The first electron miniband of a CdTe/CdMgTe superlattice with five layers in 12.9 nm

At zero in-plane momentum, an electron's envelope u(z) has H = −(d/dz) p (d/dz) + V, with p = (38.1/m) meV nm² for a relative mass m. These model layers repeat without end:

layer | material | d (nm) | V (meV) | m
1 | Cd0.7Mg0.3Te | 2 | 360 | 0.12
2 | CdTe | 3.5 | 0 | 0.1
3 | Cd0.7Mg0.3Te | 1.2 | 360 | 0.12
4 | CdTe | 5 | 0 | 0.1
5 | Cd0.9Mg0.1Te | 1.2 | 120 | 0.11

Enclose miniband 1 for all Bloch vectors, in meV.

All bounds are rounded outwards (lower ones down, upper ones up). Widths, gaps and percentages come from the printed bounds.

A free (Neumann) cut lets u jump, so it can only lower the levels. A hard (Dirichlet) one forces u = 0, and can only raise them. Neither leaves any dependence on the Bloch vector. Cutting all five interfaces leaves boxes with levels V + p(jπ/d)², from j = 0 if free and j = 1 if hard. Here p ≈ 317.5, 381.0, 317.5, 381.0, 346.4 and pπ²/d² ≈ 783.4, 307.0, 2176, 150.4, 2374. Rounded outwards, the free levels start 0, 0 and the hard ones 151, 307.

Cutting through the middles of layers 1 and 3 leaves two wells.

between layers | lowest free levels ≥ | lowest hard levels ≤
1 and 3 | 80.5 | 149.3
3 and 1 | 49.4, 194.4 | 71.9, 279.9

Sorted, these put miniband 1 in [49.4, 71.9] and miniband 2 above 80.5, which proves a gap between them.

Each level is certified by a count. A layer's solution with end values u and w gives ⟨H − E⟩ = a(u² + w²) − 2buw, where q = √(|E − V|/p), a = pq cot qd and b = pq/sin qd (hyperbolic if E < V). Adding these forms gives an exact Schur complement, a cyclic matrix in which neighbouring interfaces couple by −b (the last by +b if u is antiperiodic). So the levels below E number Σ ⌊qd/π⌋, over layers with E > V, plus that matrix's negative pivots (Wittrick–Williams).

By Floquet theory the bottom of miniband 1 is the first periodic level. At E = 55.4, with p and q unrounded in the later columns:

layer | E − V | q | qd | a | b
1 | −304.6 | 0.9795 | 1.959 | 323.60 | 89.48
2 | 55.4 | 0.3813 | 1.335 | 34.96 | 149.43
3 | −304.6 | 0.9795 | 1.175 | 376.50 | 212.23
4 | 55.4 | 0.3813 | 1.907 | −50.71 | 153.88
5 | −64.6 | 0.4319 | 0.518 | 314.03 | 276.11

From the interface before layer 1, the diagonal is 637.63, 358.56, 411.46, 325.79, 263.32 and the corner entry −276.11. These rounded entries have pivots 638, 346, 347, 196, 1.2, of the same signs as the exact ones, so the count is 0 + 0 = 0 and the bottom is above 55.4.

The top of miniband 1 is the first antiperiodic level. At E = 58.6:

layer | E − V | q | qd | a | b
1 | −301.4 | 0.9743 | 1.949 | 322.16 | 89.97
2 | 58.6 | 0.3922 | 1.373 | 30.00 | 152.40
3 | −301.4 | 0.9743 | 1.169 | 375.42 | 212.70
4 | 58.6 | 0.3922 | 1.961 | −61.44 | 161.56
5 | −61.4 | 0.4210 | 0.505 | 312.79 | 276.71

From the interface before layer 1, the diagonal is 634.95, 352.16, 405.42, 313.98, 251.35 and the corner entry 276.71. These rounded entries have pivots 635, 339, 337, 180, −0.63, of the same signs as the exact ones, so the count is 0 + 1 = 1 and the top is below 58.6.

Bisecting on the same count gives the levels for each choice of cut:

cut at | bottom ≥ | top ≤ | excess over the last row's width | time
every interface | 0 | 151 | 4835% | –
every barrier | 49.4 | 71.9 | 635% | 0.2 s
middle of layer 1 only | 55.28 | 59.03 | 23% | 74 ms on average
middle of layer 2 only | 54.11 | 60.17 | 98% | –
middle of layer 3 only | 50.5 | 69.3 | 514% | –
middle of layer 4 only | 52.7 | 104.1 | 1580% | –
middle of layer 5 only | 36.6 | 73.2 | 1096% | –
no cut | 55.49 | 58.55 | – | 63 ms

The free cut in layer 3 loses about 5.0 at the bottom. Adding γu² just after it and subtracting γu² just before it changes nothing in the uncut crystal, but makes the bound 53.76 at γ = 58, 55.47 at γ = 120 and 7.72 at γ = 230 meV nm. These γ are chosen from the uncut crystal's edge state, as about half, once and twice its p(du/dz)/u ≈ 116 there.

With no cut, the bottom is also at most 55.50 and the top at least 58.54, so the width lies in [3.04, 3.06]. Miniband 2 starts in [106.37, 106.38], so the gap above lies in [47.82, 47.84].